Intermediate Hamiltonians for the arctan-regularized Coulomb potential in two dimensions

In the continuum in two dimensions, H = −½∇² + V(r) in atomic units, with V(r) = −arctan(r)/r. Bound the lowest level E with m = 0 and with |m| = 1, by splitting off a solvable Coulomb Hamiltonian H₀ and projecting the rest on N functions. Errors, in brackets, are relative to the binding energy.

Bounds are rounded outwards (lower ones down, upper ones up), and the Sturmians' κ and Z in the safe direction. Errors come from the printed numbers.

Write H = H₀ + W with W > 0. By Cauchy–Schwarz, W ≥ Σ|i⟩(B⁻¹)ᵢⱼ⟨j| for any N functions, where Bᵢⱼ = ⟨i|1/W|j⟩. Bazley takes H₀'s lowest eigenstates, so the levels are bounded below by those of an N×N matrix, but capped at the first level of H₀ that is left out. Ritz's upper bound uses ⟨i|W|j⟩ in place of B⁻¹. Integrals and eigenvalues are enclosed in interval arithmetic, and errors are measured from the middle of a validated node count's interval. The tables give that matrix's lowest eigenvalue, the cap, and the resulting bounds.

For m = 0, −0.51712852 < E < −0.51712851, and the next level is between −0.1912 and −0.1911. The base potential −1.6/r leaves W = 1.6/r − arctan(r)/r. H₀'s levels begin −5.12, −128/225 and −0.2048, and its first two reduced radial functions are √r e^(−16r/5) and (1 − 32r/15)√r e^(−16r/15). In the first, ⟨1/W⟩ ≈ 0.272964, whose inverse 3.66349 replaces ⟨W⟩ ≈ 9.27966. For N = 2, with normalized functions, B ≈ [[0.272964, −0.155480], [−0.155480, 5.52171]] and B⁻¹ ≈ [[3.72320, 0.104838], [0.104838, 0.184055]].
N | matrix's lowest | cap | lower | Ritz | lower, next level
1 | −1.4565 | −128/225 | −1.457 (182%) | 4.16 (904%) | −0.569 (198%)
2 | −1.4075 | −0.2048 | −1.408 (172%) | −0.445 (14%) | −0.375 (96%)
3 | −1.3977 | −128/1225 | −1.398 (170%) | −0.445 (14%) | −0.358 (87%)
4 | −1.3940 | −128/2025 | −1.394 (170%) | −0.445 (14%) | −0.353 (85%)
6 | −1.3912 | −128/4225 | −1.392 (169%) | −0.445 (14%) | −0.350 (83%)

Bound Coulomb states are not complete, but the Sturmians Sₙ, which are √r e^(−κr) times Laguerre polynomials orthonormal in the weight 1/r, are. With a base −Z/r, they make H₀ + ½κ² diagonal, with entries κ(n + 0.5) − Z for n = 0, 1, …. Projecting W on Sₙ/r then proves E ≥ −½κ² if that diagonal plus B⁻¹ is positive, and no omitted entry is negative. Any Z ≥ 1.6 keeps W positive, and Z is taken about as large as the omitted entries allow. The Ritz column uses its own κ, at which −½κ² is its result. For N = 1, κ = 1.067 and Z = 1.6 give the entries −1.0665 and 0.0005, and B⁻¹ ≈ 1.12133 lifts the first to 0.055. For N = 2, κ = 1.01712 and Z = 2.54 give the entries −2.03144, −1.01432 and 0.0028. Then B ≈ [[0.4767107, −0.07668048], [−0.07668048, 0.6077198]], and the sum [[0.109726, 0.270167], [0.270167, 0.665264]] has determinant 6.5×10⁻⁶.
N | κ | Z | lower | Sturmian Ritz | time
1 | 1.067 | 1.6 | −0.570 (10%) | −0.378 (27%) | 0.1 s
2 | 1.01712 | 2.54 | −0.51727 (0.027%) | −0.51618 (0.18%) | 0.3 s
3 | 1.017006 | 3.5 | −0.517151 (0.0043%) | −0.51695 (0.035%) | 0.6 s
4 | 1.016988 | 4.5 | −0.5171323 (0.00073%) | −0.517090 (0.0074%) | 0.8 s
From below, one Sturmian beats the best result with six bound states.

For |m| = 1, −0.26430829 < E < −0.26430828, and the next level is between −0.1239 and −0.1238. With the base −1.6/r, H₀'s levels begin −128/225, −0.2048 and −128/1225, and its first two reduced radial functions are r^(3/2) e^(−16r/15) and (1 − 32r/75)r^(3/2) e^(−16r/25). In the first, ⟨1/W⟩ ≈ 4.329725, whose inverse 0.230962 replaces ⟨W⟩ ≈ 0.524299. For N = 2, with normalized functions, B ≈ [[4.32973, −3.51085], [−3.51085, 30.5897]] and B⁻¹ ≈ [[0.254661, 0.0292281], [0.0292281, 0.0360453]].
N | matrix's lowest | cap | lower | Ritz | lower, next level
1 | −0.3379 | −0.2048 | −0.338 (28%) | −0.044 (83%) | −0.205 (66%)
2 | −0.3199 | −128/1225 | −0.320 (21%) | −0.243 (8.1%) | −0.164 (32%)
3 | −0.3150 | −128/2025 | −0.315 (19%) | −0.247 (6.5%) | −0.157 (27%)
4 | −0.3129 | −128/3025 | −0.313 (18%) | −0.248 (6.2%) | −0.155 (25%)
6 | −0.3111 | −128/5625 | −0.312 (18%) | −0.249 (5.8%) | −0.153 (24%)

The deeper base −5.4/r, tuned for N = 6, has the levels −6.48, −2.3328 and −1458/1225. In its lowest state, ⟨1/W⟩ ≈ 0.1154298, whose inverse 8.66327 replaces ⟨W⟩ ≈ 12.0532. For N = 2, with normalized functions, B ≈ [[0.1154298, −0.04759630], [−0.04759630, 0.3843179]] and B⁻¹ ≈ [[9.12949, 1.13065], [1.13065, 2.74204]].
N | matrix's lowest | cap | lower | Ritz | lower, next level
1 | 2.183 | −2.3328 | −2.34 (785%) | 5.58 (2210%) | −2.34 (1790%)
2 | −0.0622 | −1458/1225 | −1.191 (351%) | 0.060 (123%) | −1.20 (869%)
3 | −0.2528 | −0.72 | −0.720 (172%) | −0.243 (8.1%) | −0.720 (481%)
4 | −0.264505 | −1458/3025 | −0.482 (82%) | −0.26374 (0.22%) | −0.482 (289%)
6 | −0.264625 | −0.2592 | −0.26463 (0.12%) | −0.26403 (0.11%) | −0.260 (110%)
The cap sets the lower bound on E at N = 1, 2, 3 and 4.

With Sturmians, the entries are κ(n + 1.5) − Z. For N = 1, κ = 0.7279 and Z = 1.81 give the entries −0.71815 and 0.00975, and B⁻¹ ≈ 0.718162 lifts the first to 0.000012. For N = 2, κ = 0.727073 and Z = 2.54 give the entries −1.4493905, −0.7223175 and 0.0047555. Then B ≈ [[0.6750140169, −0.09847409787], [−0.09847409787, 0.7349748227]], and the sum [[0.0615939801, 0.202446164], [0.202446164, 0.665397660]] has determinant 4.1×10⁻⁸.
N | κ | Z | lower | Sturmian Ritz | time
1 | 0.7279 | 1.81 | −0.26492 (0.23%) | −0.239 (9.6%) | 0.1 s
2 | 0.727073 | 2.54 | −0.2643176 (0.0035%) | −0.26403 (0.11%) | 0.3 s
3 | 0.7270621 | 3.2 | −0.2643097 (0.00054%) | −0.264295 (0.0050%) | 0.6 s
From below, two Sturmians beat the best result with six bound states.